Young-diagram inequalities for the SU(3) dimer–plaquette chain

For each n ∈ ℤ, the sites aₙ, bₙ, cₙ and dₙ have three states (colours), P swaps two sites, and

H = Σₙ [2 [P(aₙ, bₙ) + P(aₙ, cₙ) + P(bₙ, dₙ) + P(cₙ, dₙ)] + 3 P(bₙ, cₙ) + 4 P(dₙ, aₙ₊₁)].

Bound the ground-state energy per cell, e, in exact rationals.

Bounds and percentage ranges are rounded outwards (lower ends down, upper ends up), but values after ≈ are rounded to the nearest. The gap and percentages come from the printed bounds.

Averaged over n, let x = ⟨P(aₙ, bₙ) + P(aₙ, cₙ) + P(bₙ, dₙ) + P(cₙ, dₙ)⟩/4, y = ⟨P(bₙ, cₙ)⟩ and z = ⟨P(dₙ, aₙ₊₁)⟩, so that e = 8x + 3y + 4z. A block here is two groups of sites, with one coupling inside each and one between them. The sum P(A) of all swaps in a group equals Σ(column − row) over the boxes of its Young diagram, which has at most three rows and is written by row lengths. The swaps across are P(A; B) = P(A ∪ B) − P(A) − P(B), and α⊗β → γ gives the diagrams of A, B and A ∪ B. A block's lowest level, averaged over its images under the lattice's symmetries, is a linear inequality on the means, and a linear program combines these.

Single bonds give x ≥ −1, y ≥ −1 and z ≥ −1, so e ≥ −8 − 3 − 4 = −15. Such blocks of three gain nothing in x, y and z alone.

Blocks of four sites:
- P(a₁, d₁; b₁, c₁) is least for [11]⊗[2] → [211], at −2 + 1 − 1 = −2, tied with [2]⊗[11] → [211] and [2]⊗[2] → [22], so x ≥ −1/2 (the last optimum had −1).
Then e = 8x + 3y + 4z ≥ −4 − 3 − 4 = −11. An optimal point is x = −1/2, y = −1, z = −1. Such blocks of five or six gain nothing in x, y and z alone.

Bring in the uncoupled p = ⟨P(bₙ, aₙ₊₁) + P(cₙ, aₙ₊₁) + P(dₙ, bₙ₊₁) + P(dₙ, cₙ₊₁)⟩/4, which must cancel in the end:
- P(b₁, c₁, d₁, a₂) is least in [211], at −1 − 2 + 1 = −2, so 2x + y + z + 2p ≥ −2.
- 2P(c₁, a₂; d₁) − P(c₁, a₂) is least for [11]⊗[1] → [111], at 2(−3 + 1) − (−1) = −3, tied with [2]⊗[1] → [21], so 2x + 2z − p ≥ −3.
Then e = (16/5)x + (4/5)(2x + y + z + 2p) + (8/5)(2x + 2z − p) + (11/5)y ≥ −8/5 − 8/5 − 24/5 − 11/5 = −51/5 = −10.2. An optimal point is x = −1/2, y = −1, z = −4/5, p = 2/5.

Bring in the uncoupled q = ⟨P(aₙ, dₙ)⟩, which must cancel in the end:
- 3P(b₁, c₁, d₁; a₁, a₂) + 5P(b₁, c₁, d₁) is least for [111]⊗[11] → [221], at 3(−2 + 3 + 1) + 5×(−3) = −9, tied with [111]⊗[2] → [311] and [21]⊗[2] → [221], so 16x + 5y + 3z + 6p + 3q ≥ −9.
- −2P(b₁, c₁; a₂) + P(b₁, c₁) is least for [11]⊗[1] → [21], at −2(0 + 1) + (−1) = −3, tied with [2]⊗[1] → [3], so y − 4p ≥ −3.
- P(a₁, d₁) is ±1, so q ≤ 1.
Then e = (4/13)(16x + 5y + 3z + 6p + 3q) + (20/13)(2x + 2z − p) + (18/13)y + (1/13)(y − 4p) − (12/13)q ≥ −36/13 − 60/13 − 18/13 − 3/13 − 12/13 = −129/13 ≈ −9.9231. An optimal point is x = −25/52, y = −1, z = −10/13, p = 1/2, q = 1.

All two-group blocks of up to six among seven consecutive sites (ordered a₁, b₁, c₁, d₁, a₂, …), with 11 unknowns, stay at −129/13. The uncoupled p and q were picked with hindsight, by trying subsets of the means in this program's certificate.

From above, take products of antisymmetrized blocks. A swap is −1 inside one, and between blocks its mean is the chance of equal colours. Periods of 1, 2 and 3 cells were searched.
- Single sites, repeated every two cells: give colour 1 to a₁, d₁, b₂, colour 2 to b₁, a₂, d₂ and colour 3 to c₁, c₂. Then x = 0, y = 0 and z = 0, so e ≤ 0.
- Pairs, repeated every cell: antisymmetrize b₁c₁ in colours {1, 2} and d₁a₂ in colours {1, 3}. Then x = 1/4, y = −1 and z = −1, so e ≤ −5.
- Up to three sites, repeated every two cells: antisymmetrize a₁b₁c₁ in a singlet, d₁a₂ in colours {1, 2} and b₂c₂d₂ in a singlet. Then x = (−4×1 + 4×1/3)/8 = −1/3, y = −1 and z = (−1 + 1/3)/2 = −1/3, so e ≤ −7.

Numerically, weighted clusters of 9 sites certify e ≥ −9.017 (0.3 s for the best cluster tried), and a matrix-product state of bond dimension 32 certifies e ≤ −8.595 (4 s). The gap between the rational bounds −129/13 and −7 is 2.923, about 22% of the best upper bound's depth below the infinite-temperature energy of 5. By the numerical bounds, the rational lower bound's own error is 30 to 46% of that gap.

The matrix-product state has x = −0.37846, y = −0.99991, z = −0.64211, p = 0.42403 and q = 0.76906 (uncertified). Its excess over −129/13, which includes its own error, is the sum of each inequality's slack times its multiplier:

inequality | slack | multiplier | product
16x + 5y + 3z + 6p + 3q ≥ −9 | 0.87012 | 4/13 | 0.2677
2x + 2z − p ≥ −3 | 0.53483 | 20/13 | 0.8228
y ≥ −1 | within 0.0001 of 0 | 18/13 | neglected
y − 4p ≥ −3 | 0.30397 | 1/13 | 0.0234
q ≤ 1 | 0.23094 | 12/13 | 0.2132

These products, from the rounded means, add up to 1.3271.